Weighted clusters for a compass-type model on the J₁–J₂ square lattice, K = (−1, −0.8)

Spins 1/2 with Pauli matrices σ = (X, Y, Z) sit on the infinite J₁–J₂ square lattice. Its 2D cell has two sites (A1, A2), and A2(1,0) is A2 shifted by (1,0) cells. Each cell's eight bonds form two symmetry classes:
class 1, K₁ = −1: x-bonds A1–A2(1,0), A1–A2(0,1); y-bonds A1–A2, A1–A2(1,1) (first neighbours, making a connected net)
class 2, K₂ = −0.8: x-bonds A2–A2(1,0), A2–A2(0,1); y-bonds A1–A1(1,0), A1–A1(0,1) (second neighbours, making separate nets)
H = Σ K σᵞᵢσᵞⱼ counts each bond once. Here γ is the bond's own axis. Bound the ground-state energy per site, e.

Bounds are rounded outwards (lower ones down, upper ones up). Unless stated otherwise, gaps and percentages come from the printed numbers.

Let k₁, k₂ be the means of ⟨σᵞσᵞ⟩ over each class. Then e = −2k₁ − 1.6 k₂. A symmetry that permutes the bonds' axes permutes X, Y and Z with them, by a rotation that includes time reversal if the permutation is odd. A site's half of its bonds splits by axis into anticommuting sums, with norms (1, 2.6) at A1. Their squares add, so e ≥ −√(1² + 2.6²) ≥ −2.7857.

Any state bounds e from above. These repeat a unit along the given cell vectors, perhaps with commuting or disjoint gates on top, so that interval arithmetic can evaluate them on the infinite lattice.
optimized unit | repeated by | e ≤
two unentangled spins | (1,0) (0,1) | −2.0806
two spins with 8 commuting gates exp(−iθSᶻSᶻ), one a bond, in local axes | (1,0) (0,1) | −2.1083
one 16-site cluster | (2,2) (2,−2) | −2.1006
one 16-site cluster joined by three 4-site gates | (2,2) (2,−2) | −2.1078

For Anderson's cluster bound, spread one cell's total couplings, −4 for k₁ and −3.2 for k₂, over the matching terms in a cluster, to make an operator W. Averaged over its symmetry copies, ⟨W⟩ = 2e in the ground state, so e ≥ λ/2 for its lowest eigenvalue λ. The weights can be tuned, and other terms added with weights that cancel over equivalent places, since neither changes that average. These are six of 50 clusters tried with tuned weights, each the best trade-off of bound and simplicity in its size range, except V, picked as a weaker contrast:
I, a tetrahedron: A1, A2, A1(0,−1), A2(1,0)
II, a class-1 bond with five of its ten neighbours: A1, A2(1,0), A1(1,−1), A1(1,0), A1(0,−1), A2, A2(1,1)
III, A1 with its eight neighbours: A1, A2, A2(1,1), A2(1,0), A2(0,1), A1(1,0), A1(−1,0), A1(0,1), A1(0,−1)
IV, a class-1 bond with nine of its ten neighbours: A1, A2(1,0), A1(1,−1), A1(1,0), A1(0,−1), A2, A2(1,1), A2(2,0), A2(1,−1), A1(−1,0), A1(0,1)
V, a class-2 square with five of its 17 neighbours and two further sites: A1, A1(1,0), A1(1,1), A1(0,1), A2(1,1), A1(−1,0), A1(0,−1), A1(2,1), A1(1,2), A1(−1,−1), A1(2,2)
VI, a class-1 bond with its ten neighbours and one further site: A1, A2(1,0), A1(1,−1), A2(0,1), A1(1,0), A1(0,−1), A2, A2(1,1), A1(−1,1), A1(−1,0), A1(0,1), A2(2,0), A2(1,−1)

The table has certified lower bounds on e, with the number of free weights in brackets. The gap is from a row's best bound to the best trial state's energy, relative to that energy's magnitude, 2.1083.
cluster | sites | bonds by class | equal weights | tuned weights | added pair terms | added four-site terms | gap | seconds
I | 4 | 4+2 | −2.4249 | none free | none free | none free | 15% | <0.1
II | 7 | 8+6 | −2.2947 | −2.2067 (6) | −2.1931 (24) | −2.1864 (138) | 3.7% | 1
III | 9 | 12+8 | −2.1941 | −2.1644 (4) | −2.1533 (21) | not run | 2.1% | 0.5
IV | 11 | 14+10 | −2.2024 | −2.1483 (11) | −2.1396 (66) | not run | 1.5% | 13
V | 11 | 4+12 | −2.8124 | −2.4975 (3) | −2.2042 (24) | not run | 4.5% | 5
VI | 13 | 18+14 | −2.1743 | −2.1368 (16) | not run | not run | 1.4% | 12
On VI, tuned weights close 57% of the gap from −2.1743. The 9 sites of III beat the 11 of V by 0.0509.

Number the sites of IV from 1 to 11. Each row's terms share its weight evenly.
for | terms | equal weight | mean in a ground state of that W | tuned weight
k₁ | 1–2 | −2/7 | 0.300 | −0.7
k₁ | 1–6, 1–7 | −4/7 | 0.504 | −0.5
k₁ | 2–3 | −2/7 | 0.415 | −0.3
k₁ | 2–4, 2–5 | −4/7 | 0.391 | −1.1
k₁ | 3–8, 3–9 | −4/7 | 0.569 | −0.4
k₁ | 4–7, 5–6 | −4/7 | 0.545 | −0.4
k₁ | 4–8, 5–9 | −4/7 | 0.542 | −0.4
k₁ | 6–10, 7–11 | −4/7 | 0.608 | −0.2
k₂ | 1–4, 1–5 | −0.64 | 0.752 | −0.7
k₂ | 1–10, 1–11 | −0.64 | 0.753 | −0.4
k₂ | 2–6, 2–7 | −0.64 | 0.762 | −0.9
k₂ | 2–8, 2–9 | −0.64 | 0.741 | −0.7
k₂ | 3–4, 3–5 | −0.64 | 0.735 | −0.5
Equal weights let k₁ be 0.300 on 1–2 but 0.608 on the equivalent 6–10. Tuning gives these two terms the weights −0.70 and −0.10, and both means become 0.478 in a mixture of the tuned W's lowest states. With these rounded weights, interval Cholesky factorization proves W ≥ −4.2983, so e ≥ −2.1492. The table's −2.1483 comes from a separate certificate, with the weights tuned to seven decimals.

That optimum still tells apart operators that the lattice makes equivalent. Added terms equalize the sets (a), (b) and (c) in turn, each the best of up to four tried, using 14 of the 55 further free weights.
set | added terms | mean just before its turn | weight
(a) | Y₁Y₃ | 0.712 | −0.21
(a) | Y₅Y₁₀, Y₄Y₁₁ | 0.725 | 0
(a) | X₆X₇ | 0.738 | 0.06
(a) | X₈X₉ | 0.759 | 0.15
(b) | Z₁Z₂ | −0.099 | −0.03
(b) | Z₁Z₆, Z₁Z₇ | −0.088 | 0.05
(b) | Z₂Z₃ | −0.065 | 0.11
(b) | Z₂Z₄, Z₂Z₅ | −0.102 | −0.08
(b) | Z₃Z₈, Z₃Z₉ | −0.102 | −0.05
(b) | Z₄Z₇, Z₅Z₆ | −0.096 | 0
(b) | Z₄Z₈, Z₅Z₉ | −0.097 | −0.02
(b) | Z₆Z₁₀, Z₇Z₁₁ | −0.100 | 0.02
(c) | X₁X₄, X₁X₅ | 0.320 | 0.03
(c) | X₁X₁₁, X₁X₁₀ | 0.308 | −0.11
(c) | Y₂Y₇, Y₂Y₆ | 0.328 | 0.07
(c) | Y₂Y₈, Y₂Y₉ | 0.328 | 0.03
(c) | X₃X₄, X₃X₅ | 0.321 | −0.02
The 13 earlier weights are now −0.81, −0.55, −0.23, −1.31, −0.31, −0.35, −0.32, −0.12, −0.73, −0.41, −1.03, −0.89, −0.14. With this rounding, W ≥ −4.2891, so e ≥ −2.1446, a gain of 0.0046. With unrounded weights, the three steps bring 55.2%, 31.4% and 13.4% of the gain. The table's −2.1396 comes from a separate certificate, with all 66 free weights tuned to seven decimals.

The best lower bound is the table's entry for VI with tuned weights, whose certificate isn't printed. So −2.1368 ≤ e ≤ −2.1083, which is 0.0277 to 0.0562 below the unentangled state's −2.0806. Diagonalizing 16 sites with periods (2,2) (2,−2) gives an uncertified −2.1189.
uncertified mean | optimum of cluster VI | best trial state | difference × coefficient in e
k₁ | 0.4667 | 0.4247 | 0.0840
k₂ | 0.7521 | 0.7868 | −0.0555
The last column adds up to 0.0285, which is cluster VI's gap.

Retuning cluster IV, without added terms, at other values of K₂ gives these bounds, beside its uncertified means:
K₂ | e ≥ | k₁ | k₂
−1.4 | −3.1415 | 0.33 | 0.89
−1.2 | −2.7926 | 0.37 | 0.85
−1 | −2.4595 | 0.42 | 0.81
−0.6 | −1.8647 | 0.53 | 0.67
−0.4 | −1.6119 | 0.57 | 0.59
0 | −1.2267 | 0.61 | 0.0001
Used as a trial state at another K₂, the original ground state has energy e + (2k₂)(K₂ + 0.8), which can't be below that row's bound. Since e ≤ −2.1083, K₂ = −0.4 gives k₂ ≥ (−1.6119 + 2.1083)/0.8 ≥ 0.620 and K₂ = −1.2 gives k₂ ≤ (−2.7926 + 2.1083)/(−0.8) ≤ 0.856.